Using the spin of an open shell in a 2-RDM bound: 6 electrons in 6 orbitals of SiC at 1.66 Å

SiC, with its nuclei 1.66 Å apart along z. We keep 6 electrons in 6 localized ROHF/cc-pVTZ orbitals of the triplet, and freeze the other 14. Filled in the mean field: 1 = σ(Si–C), 2 = πx(Si–C). Half filled: 3 = sp(C), 4 = πy(Si–C). Empty: 5 = πy*(Si–C), 6 = πx*(Si–C).

H = Σ h_pq E_pq + ½ Σ (pq|rs)(E_pq E_rs − δ_qr E_ps), where E_pq = a_p†a_q + b_p†b_q, and a and b annihilate up and down electrons. Our bounds are for this finite model, defined by these rounded integrals, with h_pq = h_qp, (pq|rs) = (qp|rs) = (rs|pq) and all others zero. All energies are in millihartree.
h11 = −3156, h22 = −2341, h33 = −2590, h44 = −2505, h55 = −1797, h66 = −1967, h13 = 52, h26 = 447, h45 = 341
(11|11) = 603, (11|22) = 454, (11|33) = 491, (11|44) = 495, (11|55) = 357, (11|66) = 401, (22|22) = 401, (22|33) = 396, (22|44) = 390, (22|55) = 316, (22|66) = 367, (33|33) = 577, (33|44) = 445, (33|55) = 318, (33|66) = 368, (44|44) = 467, (44|55) = 342, (44|66) = 355, (55|55) = 356, (55|66) = 325, (66|66) = 371
(12|12) = 75, (13|13) = 82, (14|14) = 88, (15|15) = 19, (16|16) = 33, (23|23) = 20, (24|24) = 18, (25|25) = 9, (26|26) = 102, (34|34) = 29, (35|35) = 16, (36|36) = 23, (45|45) = 78, (46|46) = 11, (56|56) = 15
(11|13) = −56, (11|26) = −108, (11|45) = −89, (22|13) = −18, (22|26) = −66, (22|45) = −49, (33|13) = 53, (33|26) = −126, (33|45) = −111, (44|13) = −5, (44|26) = −89, (44|45) = −87, (55|13) = −24, (55|26) = −3, (55|45) = 2, (66|13) = −11, (66|26) = −36, (66|45) = −31
(12|16) = −39, (12|23) = 7, (12|36) = −22, (13|26) = −34, (13|45) = −33, (14|15) = −29, (14|34) = 15, (14|35) = −22, (15|34) = −15, (15|35) = 9, (16|23) = −14, (16|36) = 17, (23|36) = −17, (24|25) = −2, (24|46) = −8, (24|56) = 12, (25|46) = 9, (25|56) = 4, (26|45) = 71, (34|35) = −17, (46|56) = −1

How cheaply can we narrow the window on the energy E of the lowest triplet, and how much comes from its spin alone? The variational 2-RDM (two-electron reduced density matrix) lower bound, or bootstrap, is a semidefinite program. Its unknowns are the one- and two-body moments (expectation values), and it minimizes ⟨H⟩ under conditions that the true state meets. The moments that it finds, the minimizer, need not be those of any state. They can be taken real, and averaged over spin rotations and the changes of orbitals' signs that leave H unchanged. For an open shell, averaging over rotations makes the program smaller but the bound weaker. We start with the sum rules ⟨N⟩ = 6, ⟨E_pq N⟩ = 6⟨E_pq⟩ and ⟨S²⟩ = 2, and with ⟨O†O⟩ ≥ 0 for every O that removes two electrons (the P condition), adds two (Q) or moves one (G). Our plan from the start is to take the state with Sz = S in place of the average over rotations. In the first step we compare that with some cheap conditions, and then we set a target for the gap. At each later step we try further conditions, going on to larger ones, up to a limit, if none gains much. We shortlist them by their results, and from that list keep the cheapest that meets the target, or else the cheapest that gains at least half as much as the best.

For orbital 1, say, α1 = a1†a1, β1 = b1†b1, α1′ = 1 − α1, n1 = E11, m1 = 2 − n1, q1 = n1 − 1, S1 is its spin, and s1 and d1 project on single and double occupation. A configuration lists the number of electrons in each orbital. The upper bound comes from a trial state, here the lowest triplet eigenvector, at −9708.90. Its main configurations, with their weights rounded down, are 221100 91.7%, 201102 3.1%, 211101 2.3%, 211011 1.7%, 112101 0.16%, 122010 0.16%. Numbers are computed in floating point unless they are called proved. Proved bounds are rounded outwards. Unproved energies and gains can be off by 1 in their last digit, as we round them so that they add up. Working uses the printed numbers, an expectation value given without working uses the unrounded moments, and a 0 may be a small number rounded.

Step 1. P, Q and G give −9728.16, which leaves a gap of 19.26. We show a few of the moments, rounded, in units of 10⁻³. We mostly pick ones that differ a lot from the trial state's, or that a test below depends on.
moment | meaning | trial state | minimizer
d5 | πy*(Si–C) doubly occupied | 1 | 22
m2 | holes in πx(Si–C) | 109 | 524
q4 | excess electrons in πy(Si–C) | −20 | 327
q4n5 | excess electrons in πy(Si–C) times electrons in πy*(Si–C) | −20 | −61
S3·S5 | spin correlation of sp(C) and πy*(Si–C) | 5 | −65
E54 | an electron from πy(Si–C) to πy*(Si–C) | 26 | 170
E54² | a pair from πy(Si–C) to πy*(Si–C) | 0 | −162
Against the trial state, the minimizer changes the terms of H that move no electrons by +33.8. Among the others, it saves most on moving an electron from πy(Si–C) to πy*(Si–C) (−25.8), then a pair from πy(Si–C) to πy*(Si–C) (−12.6), then two electrons from πx(Si–C) and πy(Si–C) to πy*(Si–C) and πx*(Si–C) (−12.5).

In this step we search separately for inequalities that involve the total spin, and reserve up to two numbered tests for them, even if other kinds of test promise more. To find the other numbered tests, we scan thousands of simple inequalities at the minimizer, and pick a few that it breaks, favouring short ones with a large estimated gain. For contrast, we sometimes add one that it meets.

(1) Let T = S5 + S6, the spin of πy*(Si–C) and πx*(Si–C), and R = S − T. They must couple to spin 1, so T·S = ½(S² + T² − R²) is 0 if T² = 0, and otherwise has these ranges: T² = ¾, −½ to 1; T² = 2, −1 to 2. So 2 T² + 3 T·S ≥ 0.
⟨T²⟩ = ⟨¾ s5 + ¾ s6 + 2 S5·S6⟩ = ¾(63) + ¾(23) + 2(−11) = 42.5
⟨T·R⟩ = ⟨S1·S5 + S2·S5 + S3·S5 + S4·S5 + S1·S6 + S2·S6 + S3·S6 + S4·S6⟩ = 2 + 6 + (−65) + (−34) + 2 + (−8) + (−28) + 14 = −111
With T·S = T² + T·R, ⟨2 T² + 3 T·S⟩ = ⟨5 T² + 3 T·R⟩ = 5(42.5) + 3(−111) = −120.5, which is impossible. The trial state gives 171. Mixing in 120.5/291.5 ≈ 41% of the trial state would repair it, so alone it can close at most that much of the gap.

(2) While πy*(Si–C) holds one electron, the other orbitals have spin ½ or 3/2, to make 1 in all. Then S5·S = ½(S² + S5² − (S − S5)²) is 1 or −½. So S5·S ≥ −½ s5.
⟨S5·S⟩ = ⟨¾ s5 + S1·S5 + S2·S5 + S3·S5 + S4·S5 + S5·S6⟩ = ¾(63) + 2 + 6 + (−65) + (−34) + (−11) ≈ −55
⟨½ s5 + S5·S⟩ = ½(63) + (−55) = −23.5, which is impossible. The trial state gives 34. So alone it can close at most 23.5/57.5 ≈ 41% of the gap.

(3) X = q4 + n5, the electrons in πy(Si–C) and πy*(Si–C) less 1, takes integer values, so X² ≥ X.
⟨X⟩ = ⟨q4 + n5⟩ = 327 + 107 = 434
⟨X²⟩ = ⟨1 + n5 − s4 + 2 d5 + 2 q4n5⟩ = 1000 + 107 − 655 + 2(22) + 2(−61) = 374
⟨½X(X − 1)⟩ = ½(374) − ½(434) = −30, which is impossible. The trial state gives 2.5.

Erdahl's T1 condition is ⟨O†O + OO†⟩ ≥ 0 for any sum O of products of three annihilators. The three-body terms cancel. T2 is like T1, but for products of a creator followed by two annihilators. Three sets in braces give the orbitals for each of O's three factors. We can ask that a few orbitals have a positive reduced density matrix, with only the electron numbers and spins that the other orbitals can complete. Its higher moments are new unknowns, shared with any other condition on those orbitals.
A condition's cost is its number of Lagrange multipliers: one for an equation or inequality, and r(r + 1)/2 for each spin block with r rows, which makes 2034 for P, Q and G. Its least eigenvalue is that of its matrix at the current minimizer, in the moments' units, with a row for each distinct product of operators. Its gain is the rise in the bound when we add it and solve again. A density matrix has a row for each allowed state. Higher moments are chosen to make the least eigenvalue as large as possible, even where kept conditions share them.
Instead of averaging over rotations, we can take the member |ψ⟩ of the multiplet with Sz = S. Its up and down moments are then separate unknowns, the sum rules say that N↑ − 4, N↓ − 2 and S₊ = Σ a_p†b_p annihilate it, and each block has one change in Sz instead of one spin.
To search for good orbitals for a type of condition, we estimate the gains of many choices, solve with up to three of the most promising, and list the best. Other candidates may just take the orbitals of a numbered test. In all we solve with 15 conditions, and list 11.
condition | cost | least eigenvalue | gain
(1) alone | 1 | – | 0.51
(2) alone | 1 | – | 0.21
(3) alone | 1 | – | 0.84
(2) for every choice of orbitals | 6 | – | 0.24
density matrix of {4,5} | 15 | −5.9 | 0.86
(1) for every choice of orbitals | 15 | – | 0.51
T2 on {2,5,6}†{3}{2,4,5,6} | 378 | −23 | 1.94
density matrices of {1,2,3}, {2,3,6}, {3,4,5} and {3,5,6} | 412 | −1.7 | 6.16
density matrix of {2,4,5,6} | 813 | −0.71 | 10.80
T1 on {3,4,6}{2,3,4,6}{1,2,3,4,5} | 1411 | −24 | 6.84
P, Q and G for Sz = S | 5772 | – | 14.66
Taking Sz = S gains most in this table, but we put a low cap on the others' cost. Adding all of T1 instead would gain 8.57 at a cost of 2695. As planned, we take Sz = S from now on, and the gap falls to 4.60. We set a target of 0.5.

Step 2. The unit is now 10⁻⁴.
moment | meaning | trial state | minimizer
q3 | excess electrons in sp(C) | 20 | 72
q4 | excess electrons in πy(Si–C) | −197 | 2196
α2 − β2 | spin density of πx(Si–C) | 197 | 2897
α4 − β4 | spin density of πy(Si–C) | 9700 | 7127
E54 | an electron from πy(Si–C) to πy*(Si–C) | 260 | 1178

(4) This tests the amplitude for moving two electrons from σ(Si–C) and πy(Si–C) to sp(C) and πy*(Si–C) with the T2 operators u = b1†a3b3, v = b1†a1b3 and w = a5†a3a4, writing (u,v) for ⟨u†v + vu†⟩.
(u,u) = ⟨β1′α3β3 + β1α3′β3′⟩ = ⟨1 − β1′ − α3 − β3 + β1′α3 + β1′β3 + α3β3⟩ = 10000 − 105 − 9897 − 174 + 32 + 53 + 82 = −9, which is already impossible
(v,v) = ⟨α1β1′β3 + α1′β1β3′⟩ = ⟨α1′ − α1′β1′ − α1′β3 + β1′β3⟩ = 34 − 31 − 24 + 53 = 32
(w,w) = ⟨α3α4α5′ + α3′α4′α5⟩ = ⟨α5 + α3α4 − α3α5 − α4α5⟩ = 385 + 9591 − 320 − 47 = 9609
(u,v) = ⟨−a3†a1 + a3†a1β1′ + a3†a1β3⟩ = −(−52) + (−43) + (−45) = −36
(u,w) = ⟨a5†b3†b1a4⟩ = 541
(v,w) = 0
For O = 20u + 9v − w, (O,O) = 400(−9) + 81(32) + 9609 + 360(−36) − 40(541) − 18(0) = −25999, which is impossible. The trial state gives 8569.

Spin-resolved P, Q and G count only the part of O|ψ⟩ whose spin equals its Sz = M ≥ 0. With O′ = [S₊, O] and O″ = [S₊, O′], its squared norm is ⟨O†O⟩ − ⟨O′†O′⟩/(2M + 2) + ⟨O″†O″⟩/(2(2M + 2)(2M + 3)).
(5) O = a2a6 + a4a5 leads to M = 0, and has O′ = a5b4 + b5a4 + a6b2 + b6a2 and O″ = −2 b5b4 − 2 b6b2.
⟨O†O⟩ = ⟨α6 − α2′α6 + α4α5 + 2 a4†a5†a6a2⟩ = 576 − 486 + 47 + 2(0) = 137
⟨O′†O′⟩ = ⟨α6 + β6 − β2′α6 − α2′β6 − 2 a2†b6†b2a6 + β4α5 + α4β5 − 2 a4†b5†b4a5 − 2 a5†b4†b6a2 + 2 a5†b4†b2a6 + 2 a4†b5†b6a2 − 2 a4†b5†b2a6⟩ = 576 + 399 − 496 − 275 − 2(1) + 108 + 297 − 2(144) − 2(−38) + 2(1) + 2(−30) − 2(−33) = 403
⟨O″†O″⟩ = ⟨4 β6 − 4 β2′β6 + 4 β4β5 + 8 b4†b5†b6b2⟩ = 4(399) − 4(397) + 4(0) + 8(0) = 8
So the part with that spin has a squared norm proportional to 12⟨O†O⟩ − 6⟨O′†O′⟩ + ⟨O″†O″⟩ = 12(137) − 6(403) + 8 = −766, which is impossible. The trial state gives 291. So alone it can close at most 766/1057 ≈ 72% of the gap.

T2′ extends T2 by letting each of its two squares add its own single annihilators, on any of the same orbitals, to O. Braces limit O to some orbitals.
We solve with 14 conditions, and list 10.
condition | cost | least eigenvalue | gain
(5) alone | 1 | – | 0.10
density matrix of {1,3,4} | 205 | – | 0.58
T2′ on {1,3} | 216 | −33 | 0.26
T2 on {1,5}†{1,3}{3,4} | 462 | −61 | 0.60
T1 on {2,4,5,6} | 620 | −41 | 0.97
density matrices of {1,2,3}, {1,3,4}, {1,3,5} and {1,3,6} | 820 | – | 0.71
spin-resolved Q | 906 | −19 | 0.10
spin-resolved P | 906 | −48 | 0.22
T2 on {1,4,5}†{1,3}{3,4} | 1020 | −62 | 0.64
spin-resolved G | 3960 | −53 | 1.15
We keep the density matrix of {1,3,4}, and the gap falls to 4.02.

Step 3.
moment | meaning | trial state | minimizer
q3 | excess electrons in sp(C) | 20 | 56
s4 | πy(Si–C) singly occupied | 9764 | 7036
α2 − β2 | spin density of πx(Si–C) | 197 | 3194
α4 − β4 | spin density of πy(Si–C) | 9700 | 6841
E54 | an electron from πy(Si–C) to πy*(Si–C) | 260 | 1280

(6) This tests the amplitude for moving two electrons from σ(Si–C) and πy(Si–C) to sp(C) and πy*(Si–C) with the T2 operators u = b1†a3b3, v = b1†a1b3, w = a5†a3a4 and x = a6†a2a3.
(u,u) = ⟨β1′α3β3 + β1α3′β3′⟩ = ⟨1 − β1′ − α3 − β3 + β1′α3 + β1′β3 + α3β3⟩ = 26
(v,v) = ⟨α1β1′β3 + α1′β1β3′⟩ = ⟨α1′ − α1′β1′ − α1′β3 + β1′β3⟩ = 48
(w,w) = ⟨α3α4α5′ + α3′α4′α5⟩ = ⟨α5 + α3α4 − α3α5 − α4α5⟩ = 9565
(x,x) = ⟨α2α3α6′ + α2′α3′α6⟩ = ⟨α3 − α2′α3 + α2′α6 − α3α6⟩ = 9428
(u,v) = ⟨−a3†a1 + a3†a1β1′ + a3†a1β3⟩ = −26
(u,w) = ⟨a5†b3†b1a4⟩ = 569
(u,x) = ⟨−a6†b3†b1a2⟩ = −484
(v,w) = 0
(v,x) = 0
(w,x) = ⟨a4†a6†a5a2⟩ = −193
For O = 20u + 6v − w + x, (O,O) = 400(26) + 36(48) + 9565 + 9428 + 240(−26) − 40(569) + 40(−484) − 12(0) + 12(0) − 2(−193) = −16853, which is impossible. The trial state gives 2904. So alone it can close at most 16853/19757 ≈ 85% of the gap.

We solve with 18 conditions, and list 12. From a long list like this one we also drop some at random, but never the best of all.
condition | cost | least eigenvalue | gain
(6) alone | 1 | – | 0.46
(6) with any coefficients | 10 | −40 | 0.49
T1 on {3,4,5} | 92 | −20 | 0.04
T2 on {4,5}†{2,6}{2,6} | 116 | −35 | 0.18
density matrix of {2,4,5} | 205 | – | 0.19
density matrices of {2,4,5}, {2,4,6} and {3,4,5} | 615 | – | 0.37
density matrices of {1,3,6}, {2,4,5}, {2,4,6} and {3,4,5} | 820 | – | 0.41
spin-resolved P | 906 | −33 | 0.11
spin-resolved Q | 906 | −18 | 0.10
T2 on {1,2,3}†{1,3}{2,3,6} | 2592 | −44 | 0.65
T1 on {2,3,4,5,6} | 2660 | −36 | 0.93
spin-resolved G | 3960 | −37 | 0.87
We keep (6) with any coefficients, and the gap falls to 3.53.

Step 4.
moment | meaning | trial state | minimizer
n6 | electrons in πx*(Si–C) | 1100 | 979
q4 | excess electrons in πy(Si–C) | −197 | 2034
α2 − β2 | spin density of πx(Si–C) | 197 | 2694
α4 − β4 | spin density of πy(Si–C) | 9700 | 7326
E54 | an electron from πy(Si–C) to πy*(Si–C) | 260 | 1116
Against the trial state, the minimizer changes the terms of H that move no electrons by +17.3. Among the others, it saves most on moving an electron from πy(Si–C) to πy*(Si–C) (−13.4), then a pair from πy(Si–C) to πy*(Si–C) (−6.1).

(7) X = α2′ + β2′ − α6 takes integer values, so X(X − 1) ≥ 0.
⟨½X(X − 1)⟩ = ⟨α6 + α2′β2′ − α2′α6 − β2′α6⟩ = 577 + 383 − 476 − 495 = −11, which is impossible. The trial state gives 7.8.

(8) This tests the amplitude for moving an electron from πx(Si–C) to πx*(Si–C) with the T2 operators u = a3†b1b3, v = a1†b1b3, w = a5†b1b4 and x = a6†b1b2.
(u,u) = ⟨β1α3′β3 + β1′α3β3′⟩ = ⟨β3 + β1′α3 − β1′β3 − α3β3⟩ = 67
(v,v) = ⟨α1′β1β3 + α1β1′β3′⟩ = ⟨β1′ − α1′β1′ + α1′β3 − β1′β3⟩ = 20
(w,w) = ⟨β1β4α5′ + β1′β4′α5⟩ = ⟨β4 − β1′β4 + β1′α5 − β4α5⟩ = 2297
(x,x) = ⟨β1β2α6′ + β1′β2′α6⟩ = ⟨1 − β1′ − β2′ − α6 + β1′β2′ + β1′α6 + β2′α6⟩ = 6777
(u,v) = ⟨a3†a1β1′ − a3†a1β3⟩ = 0
(u,w) = ⟨−a5†b3†b4a3⟩ = −234
(u,x) = ⟨−a6†b3†b2a3⟩ = −667
(v,w) = ⟨−a5†b3†b4a1⟩ = −99
(v,x) = ⟨−a6†b3†b2a1⟩ = −252
(w,x) = ⟨−a6†b4†b2a5⟩ = 42
For O = 9u + 6v + w + x, (O,O) = 81(67) + 36(20) + 2297 + 6777 + 108(0) + 18(−234) + 18(−667) + 12(−99) + 12(−252) + 2(42) = −5125, which is impossible. The trial state gives 129.

(9) The spin of πx*(Si–C) can couple to σ(Si–C) only while that holds one electron, and S1·S6 is −¾ in a singlet and ¼ in a triplet. So S1·S6 ≤ ¼ s1.
⟨¼ s1 − S1·S6⟩ = ¼(74) − 14 = 4.5, so it holds. The trial state gives 9.

We solve with 19 conditions, and list 12.
condition | cost | least eigenvalue | gain
(9) alone | 1 | – | 0.00
(8) with any coefficients | 10 | −44 | 0.44
density matrix of {2,6} | 26 | – | 0.03
(7) for every choice of orbitals | 30 | – | 0.03
density matrices of {1,2,3}, {2,4,5}, {2,4,6} and {3,4,5} | 820 | – | 0.41
spin-resolved P | 906 | −22 | 0.06
spin-resolved Q | 906 | −23 | 0.15
T2 on {1,3,5,6}†{1}{2,3,4} | 1488 | −44 | 0.52
T1 on {2,3,4,5,6} | 2660 | −36 | 0.79
spin-resolved G | 3960 | −37 | 0.71
all of T1 | 8610 | −55 | 1.87
T2′ on {2,4,5,6} | 9912 | −60 | 1.00
We keep all of T1, and the gap falls to 1.66.

Step 5.
moment | meaning | trial state | minimizer
s4 | πy(Si–C) singly occupied | 9764 | 8082
α2 − β2 | spin density of πx(Si–C) | 197 | 2037
α4 − β4 | spin density of πy(Si–C) | 9700 | 7933
S3·S5 | spin correlation of sp(C) and πy*(Si–C) | 49 | −57
E54 | an electron from πy(Si–C) to πy*(Si–C) | 260 | 888

(10) This tests the amplitude for moving an electron from πx(Si–C) to πx*(Si–C) with the T2 operators u = a3†b1b3, v = a1†b1b3, w = a5†b1b5 and x = a6†b1b2.
(u,u) = ⟨β1α3′β3 + β1′α3β3′⟩ = ⟨β3 + β1′α3 − β1′β3 − α3β3⟩ = 90
(v,v) = ⟨α1′β1β3 + α1β1′β3′⟩ = ⟨β1′ − α1′β1′ + α1′β3 − β1′β3⟩ = 16
(w,w) = ⟨β1α5′β5 + β1′α5β5′⟩ = ⟨β5 + β1′α5 − β1′β5 − α5β5⟩ = 243
(x,x) = ⟨β1β2α6′ + β1′β2′α6⟩ = ⟨1 − β1′ − β2′ − α6 + β1′β2′ + β1′α6 + β2′α6⟩ = 7388
(u,v) = ⟨a3†a1β1′ − a3†a1β3⟩ = 2
(u,w) = ⟨−a3†b5†b3a5⟩ = −61
(u,x) = ⟨−a6†b3†b2a3⟩ = −739
(v,w) = ⟨−a5†b3†b5a1⟩ = −16
(v,x) = ⟨−a6†b3†b2a1⟩ = −171
(w,x) = ⟨−a6†b5†b2a5⟩ = 33
For O = 8u + 7v + 2w + x, (O,O) = 64(90) + 49(16) + 4(243) + 7388 + 112(2) + 32(−61) + 16(−739) + 28(−16) + 14(−171) + 4(33) = −1358, which is impossible. The trial state gives 431. So alone it can close at most 1358/1789 ≈ 76% of the gap.

We solve with 9 conditions, and list 8.
condition | cost | least eigenvalue | gain
(10) alone | 1 | – | 0.09
density matrix of {1,3,5} | 205 | – | 0.02
spin-resolved Q | 906 | −7.9 | 0.04
spin-resolved P | 906 | −0.04 | 0.00
spin-resolved G | 3960 | −11 | 0.26
T2 on {1,3,5,6}†{1,3,6}{1,2,3,5,6} | 15852 | −13 | 0.18
T2′ on {2,3,4,5,6} | 36960 | −29 | 0.38
T2 on {1,2,3,4,5,6}†{1,2,3,6}{2,3,4,6} | 43062 | −21 | 0.67
We keep T2′ on {2,3,4,5,6}, and the gap falls to 1.28.

Step 6.
moment | meaning | trial state | minimizer
q4 | excess electrons in πy(Si–C) | −197 | 708
s4 | πy(Si–C) singly occupied | 9764 | 8821
α2 − β2 | spin density of πx(Si–C) | 197 | 1244
α4 − β4 | spin density of πy(Si–C) | 9700 | 8704
E54 | an electron from πy(Si–C) to πy*(Si–C) | 260 | 625

(11) This tests the amplitude for moving an electron from πx(Si–C) to πx*(Si–C) with the T2 operators u = a1†b1b3, v = a3†b1b3, w = a4†b1b5 and x = a6†b1b2.
(u,u) = ⟨α1′β1β3 + α1β1′β3′⟩ = ⟨β1′ − α1′β1′ + α1′β3 − β1′β3⟩ = 13
(v,v) = ⟨β1α3′β3 + β1′α3β3′⟩ = ⟨β3 + β1′α3 − β1′β3 − α3β3⟩ = 93
(w,w) = ⟨β1α4′β5 + β1′α4β5′⟩ = ⟨β5 + β1′α4 − β1′β5 − α4β5⟩ = 71
(x,x) = ⟨β1β2α6′ + β1′β2′α6⟩ = ⟨1 − β1′ − β2′ − α6 + β1′β2′ + β1′α6 + β2′α6⟩ = 8180
(u,v) = ⟨a3†a1β1′ − a3†a1β3⟩ = 5
(u,w) = ⟨−a1†b5†b3a4⟩ = −12
(u,x) = ⟨−a6†b3†b2a1⟩ = −187
(v,w) = ⟨−a3†b5†b3a4⟩ = −42
(v,x) = ⟨−a6†b3†b2a3⟩ = −819
(w,x) = ⟨−a6†b5†b2a4⟩ = 248
For O = 9u + 9v + 3w + x, (O,O) = 81(13) + 81(93) + 9(71) + 8180 + 162(5) + 54(−12) + 18(−187) + 54(−42) + 18(−819) + 6(248) = −1321, which is impossible. The trial state gives 512. So alone it can close at most 1321/1833 ≈ 72% of the gap.

The Brillouin conditions are ⟨[H, E_pq]⟩ = 0, which holds in any eigenstate.
We solve with 10 conditions, and list 9.
condition | cost | least eigenvalue | gain
(11) alone | 1 | – | 0.06
Brillouin conditions | 15 | – | 0.00
density matrix of {1,2,3} | 205 | – | 0.01
spin-resolved Q | 906 | −7.4 | 0.04
spin-resolved P | 906 | −0.05 | 0.00
T2 on {1,3,4,6}†{1}{2,3,5} | 1488 | −8.3 | 0.06
spin-resolved G | 3960 | −12 | 0.17
T2′ on {1,2,3,6} | 9912 | −12 | 0.16
T2 on {1,2,3,4,5,6}†{1,2,3,6}{2,3,4,6} | 43062 | −19 | 0.50
We keep T2 on {1,2,3,4,5,6}†{1,2,3,6}{2,3,4,6}, and the gap falls to 0.78.

We stop here, at our limit of six steps.

The bound falls short of the target. All three spin-resolved conditions, in place of our additions, would leave 3.42. Leaving out each addition in turn would lose 0.01, 0.00, 0.16, 0.21 and 0.50. For comparison, P, Q and G for Sz = S would leave 1.76 with all of T1 at a cost of 8610, or 0.13 with all of T2′ at a cost of 109632.

For the conditions that we kept, the Lagrange multipliers write H as a constant plus terms with nonnegative expectation values (a sum-of-squares certificate, too long to print). Rounding them and the trial state, checking in exact arithmetic and rounding the result outwards proves −9709.69 ≤ E ≤ −9708.90.
Evaluating the certificate in the trial state shows where the remaining gap is, rounded so as to add up: 0.01 in P, 0.06 in Q, 0.37 in G, 0.01 in the density matrix of {1,3,4}, 0.08 in all of T1, 0.16 in T2′ on {2,3,4,5,6} and 0.09 in T2 on {1,2,3,4,5,6}†{1,2,3,6}{2,3,4,6}. The other condition has under 0.01.